An electron in a spherical cavity with a metal wall: local-energy bounds

In effective atomic units, H = −½∇² − 0.5/(1 − r²) acts in the 3D continuum region r < 1, with ψ = 0 at r = 1. The potential is the attraction to the electron's image in the grounded wall. Bound E, the second level with ℓ = 0, from both sides. Levels are counted within that sector.

Bounds are rounded outwards (lower ones down, upper ones up). Gaps come from the printed numbers.

Put r = x and write the radial function as f(x). On 0 < x < 1,
  Hf = [−(x − x³)f″ − (2 − 2x²)f′ − x f]/(2x − 2x³).
The boundary condition is f(1) = 0. Any such f with one simple node and a bounded local energy e = Hf/f is the second eigenfunction of H − e, with eigenvalue 0, so E lies between the extremes of e. The node is put at x = 1/2. For e to stay finite, f needs f′(0) = 0, f″(1) = −(3/2)f′(1) and f″(1/2) = −4f′(1/2).

Degree 5 allows:
  f = (1 − x)(1 − 2x)(35 + 105x − 108x² + 4x³) = 35 − 353x² + 538x³ − 228x⁴ + 8x⁵,
  f′ = −706x + 1614x² − 912x³ + 40x⁴,
  f″ = −706 + 3228x − 2736x² + 160x³,
  (2x − 2x³)·Hf = 2083x − 6456x² + 2795x³ + 5678x⁴ − 4332x⁵ + 232x⁶,
  e = (2083 + 1876x − 116x²)/(70 + 280x − 6x² − 208x³ + 8x⁴).
Expand both polynomials in x^j(1 − x)^(4 − j):
j | numerator | denominator | ratio
0 | 2083 | 70 | 29.8
1 | 10208 | 560 | 18.2
2 | 18010 | 1254 | 14.4
3 | 13728 | 900 | 15.3
4 | 3843 | 144 | 26.7
The denominators are positive, so f has no other zero and e is a weighted mean of the ratios. Rows 2 and 0, rounded outwards, prove 14.3 ≤ E ≤ 29.8.

Degree 6 does better:
  f = (1 − x)(1 − 2x)(35 + 105x + 5x² − 222x³ + 113x⁴) = 35 − 240x² − 27x³ + 789x⁴ − 783x⁵ + 226x⁶,
  f′ = −480x − 81x² + 3156x³ − 3915x⁴ + 1356x⁵,
  f″ = −480 − 162x + 9468x² − 15660x³ + 6780x⁴,
  (2x − 2x³)·Hf = 1405x + 324x² − 16980x³ + 23193x⁴ + 5499x⁵ − 22707x⁶ + 9266x⁷,
  e = (1405 + 5944x − 229x² − 4633x³)/(70 + 280x + 220x² − 434x³ − 218x⁴ + 226x⁵).
Expand both polynomials in x^j(1 − x)^(5 − j):
j | numerator | denominator | ratio
0 | 1405 | 70 | 20.07
1 | 12969 | 630 | 20.59
2 | 37597 | 2040 | 18.43
3 | 44394 | 2606 | 17.04
4 | 20848 | 1044 | 19.97
5 | 2487 | 144 | 17.27
Rows 3 and 1, rounded outwards, prove 17.03 ≤ E ≤ 20.59.

The next level in the sector is Δ ≈ 24.6 higher. Polynomials that share a numerical solution's node, near x = 0.5053, are fitted to flatten e about its energy. Checked exactly, they give:
degree | lower | upper | gap/Δ | seconds
7 | 18.35 | 19.10 | 0.030 | 0.01
9 | 18.765 | 18.800 | 0.0014 | 0.02
11 | 18.78449 | 18.78519 | 2.8e-5 | 0.02
13 | 18.784861 | 18.784873 | 4.9e-7 | 0.06

At E ≈ 18.78 the eigenfunction's series begins 1 − 6.43x² + 12.3x⁴, and f/35 begins 1 − 6.86x² − 0.771x³ + 22.5x⁴ − 22.4x⁵. The printed f of degree 6 has ⟨r⟩ ≈ 0.5012, against 0.4997 for the eigenfunction (both uncertified). Its bounds are 0.14 Δ apart, while its mean energy is only 1.7e-5 Δ above E (from unrounded values). With the node held at 1/2, the fit of degree 13 gives only 18.2 ≤ E ≤ 19.4, a gap of 0.049 Δ.

Local-energy bounds on the lowest level at four values of ℓ:
ℓ | lower | upper
0 | 4.149 | 4.150
1 | 9.170 | 9.171
2 | 15.561 | 15.562
3 | 23.256 | 23.257
So E lies above the lowest levels of ℓ = 0, 1 and 2, and below every level of ℓ = 3.